A Peierls distortion of the spinless t–V model on a branched chain with eight sites per cell at n = 1/4

Spinless fermions move on an infinite one-dimensional lattice with sites A, B, C, D, E, F, G and L in each cell. Each cell's bonds, with the far end's cell offset in brackets, are of three types:
  α: A–C, E–G
  β: B–D, F–L
  γ: B–G, C–D, G–L, F–C(1)
Coordination numbers are 1 for A and E, 2 for B, D, F and L, and 3 for C and G.

  H = Σ_bonds [−t T_ij + V n_i n_j],

with T_ij = c†_i c_j + h.c. and n_i = c†_i c_i. Here t = 1 and V = −1. There are n = 1/4 fermions per site, or 2 per cell, and e is the ground-state energy per site. A static distortion multiplies t by 1 + u on A–C, and by 1 − u on E–G, at an elastic cost Ku² per site, with |u| ≤ 1. For which K does the minimum of Φ = e(u) + Ku² provably lie at u ≠ 0, and where?

Bounds on e, Φ and |u| are rounded outwards (lower ones down, upper ones up), and the limits on K down. Gaps come from the printed numbers.

Lower bounds come from Anderson's argument. In a symmetry-averaged state equivalent terms have equal means, so one cell of H − μ Σ n_i has the same mean as any cluster operator h with the same total coefficient for each type of term. That mean is at least the lowest level of h over all particle numbers. The equivalent sites are A ~ E, B ~ D ~ F ~ L and C ~ G. At u ≠ 0 only the symmetries that keep the distortion count, so some types split. The coefficients are optimized on the sites A0 B0 C0 D0 E0 G0, and then on F0 L0 A1 B1 C1 D1 E1 F1 G1 L1 A2 C2 D2, in 2 s a point. Sites are named by position, so B1 is site B of cell 1. Upper bounds are from matrix-product states of bond dimension up to 56. The gap between the two is given relative to the energy 0.4300 that the undistorted trial state gains over uncorrelated sites, filled at random. At u = 0 these have energy −0.0625.

At u = 0, with sites numbered from 1 as listed, the coefficients on six sites, at μ = −1.73, round to
  h = −2(T_13 + T_56)/2 − 2 T_24 − 4(T_26 + T_34)/2 − 2(n_1 n_3 + n_5 n_6)/2 − 2 n_2 n_4 − 4(n_2 n_6 + n_3 n_4)/2 + 3.46(n_1 + n_5)/2 + 6.92(n_2 + n_4)/2 + 3.46(n_3 + n_6)/2.
With 0, 1, 2, … fermions the lowest levels are about 0.00, −0.619, −0.622, 0.22, 1.50, 3.20, 5.84. The proved minimum gives e ≥ [−0.6221 − 1.73 × 2]/8 ≥ −0.5103. A separate certificate, not shown, has less rounded coefficients, and its own minimum over all particle numbers gives −0.5101.

At u = 0.5, the coefficients on six sites, at μ = −1.74, round to
  h = −1.5 T_13 − 2 T_24 − 2 T_26 − 2 T_34 − 0.5 T_56 − n_1 n_3 − 2 n_2 n_4 − 2 n_2 n_6 − 2 n_3 n_4 − n_5 n_6 + 1.74 n_1 + 3.48 n_2 + 1.74 n_3 + 3.48 n_4 + 1.74 n_5 + 1.74 n_6.
The levels are about 0.00, −0.717, −0.714, 0.22, 1.38, 3.21, 5.92. The proved minimum gives e ≥ [−0.7169 − 1.74 × 2]/8 ≥ −0.5247. A separate certificate with less rounded coefficients gives −0.5245.

The table's other lower bounds, including all those on 13 sites, come from separate certificates that are not shown. Unless stated otherwise, what follows uses the better lower bound in each row.
u | lower bound, 6 sites | lower bound, 13 sites | upper bound | gap
0 | −0.5101 | −0.4955 | −0.4925 | 0.70%
0.1 | −0.5108 | −0.4961 | – | –
0.2 | −0.5125 | −0.4977 | −0.4948 | 0.67%
0.3 | −0.5155 | −0.5004 | −0.4976 | 0.65%
0.4 | −0.5195 | −0.5042 | −0.5015 | 0.63%
0.5 | −0.5245 | −0.5089 | −0.5064 | 0.58%
0.6 | −0.5304 | −0.5146 | −0.5122 | 0.56%
0.8 | −0.5448 | −0.5285 | −0.5265 | 0.47%
1 | −0.5620 | −0.5454 | – | –

The lattice distorts if some trial state has Φ below the lower bound at u = 0:
  u = 0.2: −0.4948 is too high
  u = 0.3: (−0.4955 + 0.4976)/0.3² proves it for K < 0.023
  u = 0.4: (−0.4955 + 0.5015)/0.4² proves it for K < 0.037
  u = 0.5: (−0.4955 + 0.5064)/0.5² proves it for K < 0.043
  u = 0.6: (−0.4955 + 0.5122)/0.6² proves it for K < 0.046
  u = 0.8: (−0.4955 + 0.5265)/0.8² proves it for K < 0.048
So u ≠ 0 for every K < 0.048. The bound from six sites would reach K < 0.025. If the trial energy at u = 0 were exact, the limit would be 0.057.

A symmetry reverses u, and e is concave in u since H is linear in it. So between grid points e lies above the chords of the lower bounds. At K = 0.039 the best trial state has Φ ≤ −0.5265 + 0.039 × 0.8² ≤ −0.5015.
range of u | slope of the chord | Φ is at least | verdict
0 to 0.1 | −0.006 | −0.4958 | excluded
0.1 to 0.2 | −0.016 | −0.4962 | excluded
0.2 to 0.3 | −0.027 | −0.4969 | excluded
0.3 to 0.4 | −0.038 | −0.4980 | excluded
0.4 to 0.5 | −0.047 | −0.4992 | excluded
0.5 to 0.6 | −0.057 | −0.5006 | excluded
0.6 to 0.8 | −0.0695 | −0.5036 | possible
0.8 to 1 | −0.0845 | −0.5064 | possible
Solving for the crossings, and rounding outwards, leaves 0.64 ≤ |u| ≤ 1.

At K = 0.027, u = 0.8 gives Φ ≤ −0.5092, which leaves 0.72 ≤ |u| ≤ 1. At K = 0.08, u = 0 gives Φ ≤ −0.4925, which leaves |u| ≤ 0.35. At K = 0.2, u = 0 gives Φ ≤ −0.4925, which leaves |u| ≤ 0.15.